Ground-state phase diagram of the Ising model on the NbO net

The infinite NbO net consists of the integer points (x, y, z) with one or two odd coordinates, with metric R² = x² + y² + z². Each site has a spin σ = ±1, and H = Σ J σᵢσⱼ + Σ Y σᵢσⱼσₖσₗ, counting each pair once, with couplings labelled by symmetry class. Y acts on every image of the tetrahedron (1,0,0), (0,1,0), (1,1,0), (1,0,1) (8 per site).

class | R² | example | pairs per site
1 | 1 | (1,0,0) to (1,1,0) | 2
2 | 2 | (1,0,0) to (0,1,0) | 4
3 | 3 | (1,1,0) to (0,0,1) | 4

Bound the ground-state energy per site, E₀, for all real J₁, J₂, J₃ and Y.

With spatial averages C = ⟨σᵢσⱼ⟩ and U = ⟨σᵢσⱼσₖσₗ⟩, the energy per site is E = 2J₁C₁ + 4J₂C₂ + 4J₃C₃ + 8YU. An inequality that holds in every state of a small cluster can be averaged over all the cluster's symmetry images. That makes it a linear constraint on these moments in any configuration, periodic or not. Below, a, b, c, … are the values on a cluster's sites, in order, and brackets give the classes of their pairs.

On the equilateral triangle a (1,0,0), b (0,1,0), c (0,0,1) [all pairs in class 2], ⟨(a+b+c)²⟩ = 3 + 6C₂ ≥ 1, as the sum is odd, so L₁ = 1 + 3C₂ ≥ 0.
On the tetrahedron a (1,0,0), b (0,1,0), c (1,1,0), d (1,0,1), add these lines, whose means follow the arrows:
  −ac → −C₁
  bd → C₃
  −abcd → −U
Over 2⁴ states the least sum is −1, so L₂ = 1 − C₁ + C₃ − U ≥ 0.
On the sites of L₂, add:
  ac → C₁
  −bd → −C₃
  −abcd → −U
Over 2⁴ states the least sum is −1, so L₃ = 1 + C₁ − C₃ − U ≥ 0.
On the tetrahedron a (1,0,0), b (0,1,0), c (1,1,0), d (1,0,1) [ac, ad, bc in class 1; ab, cd in 2; bd in 3; abcd in U], ⟨(1−a)(1+b)(1−c)(1+d) + (1+a)(1−b)(1+c)(1−d)⟩ = 2 − 2C₁ − 4C₂ + 2C₃ + 2U, so L₄ = 1 − C₁ − 2C₂ + C₃ + U ≥ 0.
On the sites of L₄, ⟨(1−a)(1+b)(1+c)(1−d) + (1+a)(1−b)(1−c)(1+d)⟩ = 2 + 2C₁ − 4C₂ − 2C₃ + 2U, so L₅ = 1 + C₁ − 2C₂ − C₃ + U ≥ 0.
On the sites of L₄, ⟨(1−a)(1−b)(1+c)(1+d) + (1+a)(1+b)(1−c)(1−d)⟩ = 2 − 6C₁ + 4C₂ − 2C₃ + 2U, so L₆ = 1 − 3C₁ + 2C₂ − C₃ + U ≥ 0.
On the sites of L₄, ⟨(1−a)(1−b)(1−c)(1−d) + (1+a)(1+b)(1+c)(1+d)⟩ = 2 + 6C₁ + 4C₂ + 2C₃ + 2U, so L₇ = 1 + 3C₁ + 2C₂ + C₃ + U ≥ 0.
On a (1,0,0), b (0,1,0), c (1,1,0), d (0,0,1), e (1,0,1), add:
  bd → C₂
  −(abce + acde) → −2U
Over 2⁵ states the least sum is −1, so L₈ = 1 + C₂ − 2U ≥ 0.
On the sites of L₈, add:
  −(bc + de) → −2C₁
  2bd + ab + ad → 4C₂
  −(be + cd) → −2C₃
  −(abce + acde) → −2U
Over 2⁵ states the least sum is −2, so L₉ = 1 − C₁ + 2C₂ − C₃ − U ≥ 0.
On the sites of L₈, add:
  bc + de → 2C₁
  2bd + ab + ad → 4C₂
  be + cd → 2C₃
  −(abce + acde) → −2U
Over 2⁵ states the least sum is −2, so L₁₀ = 1 + C₁ + 2C₂ + C₃ − U ≥ 0.
On the octahedron a (1,0,0), b (0,1,0), c (1,1,0), d (0,0,1), e (1,0,1), f (0,1,1), add:
  abce + abcf + acde + adef + bcdf + bdef → 6U
Over 2⁶ states the least sum is −2, so L₁₁ = 1 + 3U ≥ 0.

These enclose a polytope with 8 vertices. As E is linear, its least value at a vertex bounds E₀ from below.

vertex | k with Lₖ = 0 | C₁ | C₂ | C₃ | U | E
I | 2, 3, 4, 5, 6, 8, 9 | 1 | 1 | 1 | 1 | 2J₁ + 4J₂ + 4J₃ + 8Y
II | 1, 3, 5, 6, 7, 9, 11 | −1/3 | −1/3 | 1 | −1/3 | (12J₃ − 2J₁ − 4J₂ − 8Y)/3
III | 4, 5, 6, 11 | 1/3 | 1/3 | 1/3 | −1/3 | (2J₁ + 4J₂ + 4J₃ − 8Y)/3
IV | 1, 2, 6, 8, 9, 10 | 1/3 | −1/3 | −1/3 | 1/3 | (2J₁ − 4J₂ − 4J₃ + 8Y)/3
V | 1, 2, 4, 6, 7, 10, 11 | 1/3 | −1/3 | −1 | −1/3 | (2J₁ − 4J₂ − 12J₃ − 8Y)/3
VI | 4, 5, 7, 11 | −1/3 | 1/3 | −1/3 | −1/3 | (4J₂ − 2J₁ − 4J₃ − 8Y)/3
VII | 1, 3, 7, 8, 9, 10 | −1/3 | −1/3 | 1/3 | 1/3 | (4J₃ + 8Y − 2J₁ − 4J₂)/3
VIII | 2, 3, 4, 5, 7, 8, 10 | −1 | 1 | −1 | 1 | 4J₂ + 8Y − 2J₁ − 4J₃

Periodic structures realize these:
I: σ = +1 everywhere.
II: σ = +1 only where y + z ≡ 0 mod 2 (3-site cell).
III: σ = −1 only at (0,1,0), with periods (2,0,0), (0,2,0), (0,0,2) (6-site cell).
IV: σ = +1 only at (0,0,1), (0,1,1), with periods (2,0,0), (0,2,0), (0,0,2) (6-site cell).
V: σ = −1 only where z ≡ 0 mod 2 (6-site cell).
VI: σ = −1 only at (1,0,0), (0,0,1), with periods (2,0,0), (0,2,0), (0,0,2) (6-site cell).
VII: σ = −1 only at (1,0,0), (1,1,0), (0,0,1), with periods (2,0,0), (0,2,0), (0,0,2) (6-site cell).
VIII: σ = −1 only where x + y + z ≡ 0 mod 2 (6-site cell).

As all 8 are realized, the bound is always exact. A realized vertex is a ground state wherever no adjacent vertex (in brackets) is lower, for example:
VI: 2J₃ ≥ J₂ (II), J₁ + 2J₃ ≥ 0 (III), J₁ ≥ 2J₂ + 2J₃ (V), 2J₂ + 8Y ≥ J₁ + 2J₃ (VIII).
VII: J₁ + 2J₂ + J₃ + 2Y ≥ 0 (I), J₃ ≥ 2Y (II), J₁ ≥ 2J₃ (IV), J₁ ≥ 4J₃ + 4Y (V), 4J₂ + 4Y ≥ J₁ + 4J₃ (VIII).
VIII: J₁ + 2J₃ ≥ 0 (I), J₁ + 6J₃ ≥ 4J₂ + 8Y (II), J₁ + J₃ ≥ 2J₂ + 2Y (IV), J₁ ≥ 2J₂ + 4Y (V), J₁ + 2J₃ ≥ 2J₂ + 8Y (VI), J₁ + 4J₃ ≥ 4J₂ + 4Y (VII).

The last table starts from the box in which each moment has its own range, and admits the Lₖ by cluster size. It counts the region's vertices and those that a structure realizes. The searches whose results were kept took 2 s.

inequalities | vertices | realized | relative volume
none | 16 | 2 | 27.0
up to 3 sites | 16 | 2 | 18.0
up to 4 sites | 7 | 4 | 1.39
up to 5 sites | 7 | 6 | 1.06
up to 6 sites | 8 | 8 | 1.00